Barta's bound for the Heisenberg model on a 12-site fragment of the body-centred cubic lattice

For 12 spins 1/2, H = Σ Sᵢ·Sⱼ over 15 bonds: 1–3, 1–4, 1–5, 2–4, 2–5, 3–6, 3–7, 4–8, 6–9, 6–10, 7–10, 8–9, 8–11, 9–12, 11–12. Bound the lowest energy E with total Sᶻ = 0, and the step from E to the lowest energy with Sᶻ = 1.

Bounds are rounded outwards (lower ones down, upper ones up) unless marked “about”. Errors and the step's range come from the printed bounds.

Rotating the sublattice {1,2,6,7,8,12} by π about z (Marshall) makes every exchange element −1/2, so E ≥ min Hψ/ψ for any ψ > 0 on the 924 configurations with 6 spins down. By Lieb–Mattis the ground state has spin (6 − 6)/2 = 0, so E is its energy. If a counts antiparallel bonds, ψ = 1 has Hψ/ψ = 3.75 − a. As a is at most 15 and averages 15×2×6×6/(12×11) = 90/11, −11.25 ≤ E ≤ −4.431.

Take ψ = tᵃ with t = 1.34. Exchanging an antiparallel bond's spins adds −½t^(the change in a) to the diagonal energy. The worst configuration at each a:
a | configurations | down spins of the worst | Hψ/ψ
15 | 2 | {3,4,5,9,10,11} | −3.75 − ½(3t⁻² + 6t⁻³ + 6t⁻⁴) ≥ −6.763
13 | 12 | {1,2,6,7,9,11} | −2.75 − ½(1 + 4t⁻¹ + 5t⁻² + 2t⁻³ + t⁻⁴) ≥ −6.706
12 | 18 | {1,2,6,7,8,9} | −2.25 − ½(t³ + t + t⁻¹ + 4t⁻² + 3t⁻³ + 2t⁻⁴) ≥ −6.544
11 | 66 | {3,4,5,8,10,11} | −1.75 − ½(t⁴ + t² + 2t⁻¹ + 4t⁻² + 2t⁻³ + t⁻⁴) ≥ −6.691
10 | 114 | {4…9} | −1.25 − ½(2t³ + 2 + 4t⁻¹ + 2t⁻²) ≥ −6.706
9 | 164 | {2,5…9} | −0.75 − ½(2t³ + 2t + 2 + 2t⁻¹ + t⁻²) ≥ −6.521
8 | 216 | {2,4,6,7,8,9} | −0.25 − ½(t⁴ + 2t³ + t² + 1 + 2t⁻¹ + t⁻²) ≥ −6.691
7 | 186 | {2,5,6,8,9,10} | 0.25 − ½(t⁴ + 2t³ + t² + 2t + 1) ≥ −6.506
6 | 86 | {2,4,6,8,9,10} | 0.75 − ½(2t⁴ + 2t³ + 2t²) ≥ −6.676
5 | 36 | {1,2,4,5,6,10} | 1.25 − ½(t⁴ + 3t² + 1) ≥ −3.556
4 | 18 | {1…6} | 1.75 − ½(t⁴ + t³ + t² + t) ≥ −2.633
3 | 6 | {1…5,7} | 2.25 − ½(2t⁴ + t²) ≥ −1.872
So E ≥ −6.763. Raising t worsens the row a = 10, and lowering it a = 15. Numerically, those values of a hold 12% and 15% of the true state's weight.

For comparison, H is the sum of the stars of 2 and 3 bonds around {1,2,6,7,8,12}, with the minima −(2 + 2)/4 and −(3 + 2)/4, so E ≥ −3×1 − 3×1.25 = −6.75.

The eigenvector certifies −6.31332 ≤ E ≤ −6.31331. Barta's and Rayleigh's bounds, each optimized, with parameters counted after symmetry and errors relative to that upper end:
  tᵃ (1 parameter): −6.739 (6.7%) and −5.997 (5.0%)
  a factor per bond (4 parameters): −6.690 (6.0%) and −6.059 (4.0%)
  + pairs at distance 2 (7 parameters): −6.554 (3.8%) and −6.275 (0.61%)
  + all pairs (12 parameters): −6.462 (2.4%) and −6.299 (0.23%)
Rayleigh's best t is about 1.516, and at its unrounded value Barta's bound is about −10.3.

With 5 spins down, such functions give [−5.875, −5.672]. So by them alone the singlet–triplet gap lies between −5.875 + 6.299 = 0.424 and −5.672 + 6.462 = 0.79. That sector's eigenvector certifies [−5.68667, −5.68666], and the two eigenvectors narrow the difference to [0.62664, 0.62666].